Boundary terms in a cluster bound for the Hubbard model on the kagome lattice at n = 1

Spin-½ electrons move on an infinite two-dimensional lattice with sites A, B and C in each cell. Each cell's bonds, with the far end's cell offset in brackets, are A–B, A–C, B–C, B–A(1,0), C–A(0,1), B–C(1,−1). Each site has four bonds.

  H = −Σ_bonds t T_ij + Σ_sites U d_i,

with T_ij = Σ_σ (c†_iσ c_jσ + h.c.), n_i = n_i↑ + n_i↓ and d_i = n_i↑ n_i↓. Here t = 1 and U = 5. There is n = 1 electron per site, and e is the ground-state energy per site.

Take the cluster A01 B01 C01 A02 C10 A11, with sites numbered 1 to 6 in that order. Sites are named by position, so B10 is site B of cell (1,0). Which equalities between the means of equivalent operators raise its lower bound on e most, once the weights of H's own terms are optimized?

Bounds are rounded outwards (lower ones down, upper ones up). Gaps and percentages come from the printed numbers.

Averaging a ground state over the lattice's symmetries keeps its energy and gives equivalent terms equal means. All sites are equivalent. So if a cluster operator h has the same total coefficient, for each type of term, as one cell of H − μ Σ n_i, then 3e − 3μ = ⟨h⟩, which is at least the lowest level λ of h over all sectors of particle number and Sᶻ. Each bound has its own best μ, and a cluster's means refer to a mixture of the lowest states of h with the right density. The cluster has the bonds 12 13 23 25 26 34 56. Equal weights give
  h = −(6/7)(T_12 + T_13 + T_23 + T_25 + T_26 + T_34 + T_56) + 2.5(d_1 + d_2 + d_3 + d_4 + d_5 + d_6) − μ[0.5(n_1 + n_2 + n_3 + n_4 + n_5 + n_6)],
and e ≥ −1.2326 at μ ≈ 2.56. The largest sector has 400 states. Some of the means that should agree are (uncertified)
  d_1 0.175, d_2 0.136, d_3 0.183, d_4 0.227, d_5 0.092, d_6 0.092;
  T_12 1.374, T_13 0.616, T_23 0.633, T_25 0.652, T_26 0.652, T_34 1.504, T_56 1.523;
  n_1 1.061, n_2 0.919, n_3 1.054, n_4 1.169, n_5 0.898, n_6 0.898.
The optimized weights, at μ = 3.22, round to
  h = −1.22 T_12 − 0.63 T_13 − 1.28 T_23 − 2.26(T_25 + T_26)/2 − 0.13 T_34 − 0.48 T_56 + 1.9 d_1 + 7.43 d_2 + 2.36 d_3 + 0.02 d_4 + 3.29(d_5 + d_6)/2 − 1.31 n_1 − 4.5 n_2 − 1.59 n_3 + 0.02 n_4 − 2.28(n_5 + n_6)/2.
With 0, 1, 2, … electrons the lowest levels are about 0.00, −5.91, −9.63, −11.27, −12.59, −12.697, −12.712, −12.696, −12.52, −11.64, −10.52, −8.59, −4.32. The proved minimum gives e ≥ [−12.7118 + 3.22 × 3]/3 ≥ −1.0173. A separate certificate, not shown, has less rounded coefficients, and its own minimum over all particle numbers gives −1.0168.

Upper bounds come from trial states. Uncorrelated sites, filled at random so as to minimize just the on-site terms, have energy 0. A Hartree–Fock state in a doubled cell (local spins up to 0.38, hardly any net spin) gives e ≤ −0.5767. Separate strips holding 8/9 of the bonds, in matrix-product states of bond dimension 120, give e ≤ −0.6513. A gap is the distance from a lower bound to −0.6513, relative to the energy 0.6513 gained over the uncorrelated sites.

If operators F and G are equivalent in the lattice, a multiple of F − G may be added to h, and the best one forces ⟨F⟩ = ⟨G⟩. We write S_i for the spin at i, X_ij = Σ_σ (c†_iσ c_jσ + h.c.) n_i,−σ, Y_ij = Σ_σ (c†_iσ c_jσ + h.c.)(n_i,−σ − n_j,−σ)², S_ij = ½ c†_i σ c_j + h.c. (σ being the Pauli matrices) and R_kij = c†_k↑ c†_k↓ (c_i↓ c_j↑ + c_j↓ c_i↑) + h.c. For the five types of operator whose means disagree most, among simple ones on up to three orbitals, imposing just the most violated relation gives
  n_1 T_24 − n_3 T_15, with mean 0.469: e ≥ −1.0119;
  T_24 − T_15, with mean 0.405: e ≥ −1.0125;
  n_1 T_35 − n_2 T_14, with mean 0.398: e ≥ −1.0142;
  n_3 T_24 − n_2 T_15, with mean 0.397: e ≥ −1.0132;
  n_6 T_24 − n_4 T_36, with mean 0.360: e ≥ −1.0156.
Each step below makes such trials and keeps the best, reoptimizing all coefficients. An arrow is a translation, and ~ another symmetry.
step | F | G | their sites | ⟨F⟩, ⟨G⟩ before | both after | lower bound | its rise as a share of the starting gap
1 | n_1 T_24 | n_3 T_15 | A01 B01 A02 ~ C01 A01 C10 | 0.089, −0.380 | 0.049 | −1.0119 | 1.3%
2 | S_6·S_15 | S_1·S_24 | A11 A01 C10 ~ A01 B01 A02 | 0.270, 0.200 | 0.240 | −1.0096 | 0.6%
3 | S_1·S_23 | S_2·S_56 | A01 B01 C01 ~ B01 C10 A11 | −0.165, −0.213 | −0.186 | −1.0058 | 1.0%
4 | R_413 | R_134 | A02 A01 C01 ~ A01 C01 A02 | −0.079, −0.163 | −0.130 | −1.0036 | 0.6%
5 | Y_25 | Y_34 | B01 C10 ~ C01 A02 | 0.580, 0.533 | 0.570 | −1.0023 | 0.4%
6 | X_56 | X_34 | C10 A11 → C01 A02 | 0.467, 0.425 | 0.444 | −1.0014 | 0.2%
7 | X_16 | X_41 | A01 A11 ~ A02 A01 | −0.357, −0.403 | −0.377 | −1.0009 | 0.1%
8 | X_65 | X_26 | A11 C10 ~ B01 A11 | 0.476, 0.436 | 0.444 | −0.9995 | 0.4%
9 | R_635 | R_316 | A11 C01 C10 ~ C01 A01 A11 | 0.021, −0.014 | 0.001 | −0.9988 | 0.2%

At step 3 the largest mismatch, 0.068 between X_14 and X_41, would have gained 0.0007, against 0.0038 for the one kept.

Optimizing the weights of H's terms imposes 16 relations and gives −1.0168. Whole families, with P_ij = c†_i↑ c†_i↓ c_j↓ c_j↑ + h.c., add to that:
family | more relations | lower bound | share of that gap closed
+ S_k·S_ij | 35 | −0.9966 | 5.5%
+ X_ij | 24 | −0.9992 | 4.8%
+ R_kij | 35 | −1.0026 | 3.9%
+ n_k T_ij | 35 | −1.0040 | 3.5%
+ n_i d_j | 24 | −1.0040 | 3.5%
+ d_k T_ij | 35 | −1.0052 | 3.2%
+ d_k S_i·S_j | 35 | −1.0079 | 2.4%
+ n_i n_j | 10 | −1.0081 | 2.4%
+ d_i d_j | 10 | −1.0091 | 2.1%
+ P_ij | 10 | −1.0096 | 2.0%
+ n_k n_i n_j | 10 | −1.0099 | 1.9%
+ n_k S_i·S_j | 35 | −1.0109 | 1.6%
+ T_ij | 4 | −1.0115 | 1.5%
+ S_i·S_j | 10 | −1.0116 | 1.4%
+ Y_ij | 10 | −1.0122 | 1.3%
+ the families on up to two orbitals together | 102 | −0.9915 | 6.9%
The first eight families' largest mismatches at the optimized weights are S_6·S_14 0.136 against S_4·S_16 −0.020; X_53 −0.172 against X_41 −0.397; R_413 −0.051 against R_134 −0.160; n_1 T_24 0.089 against n_3 T_15 −0.380; n_3 d_5 0.133 against n_1 d_4 0.116; d_1 T_24 0.040 against d_3 T_15 −0.044; d_2 S_3·S_5 −0.022 against d_3 S_1·S_4 −0.043; n_3 n_5 0.968 against n_1 n_4 0.934.
The last row took 44 s from a warm start, and the nine chosen relations reach 71% of its gain over their starting point.

The gap 0.3402 of the best bound splits among the terms of H by the difference of their uncertified means:
term | coefficient per site | mean in the bound | in the best trial state | part of the gap
d_i | 5 | 0.151 | 0.121 | −0.150
T_ij | −2 | 0.873 | 0.628 | 0.490

Result: −0.9915 ≤ e ≤ −0.6513, a gap of 52%. The lower bound comes from adding the families on up to two orbitals together, by a separate certificate that is not shown. The best mean-field energy found, −0.5767, is too high by 0.0746 to 0.4148.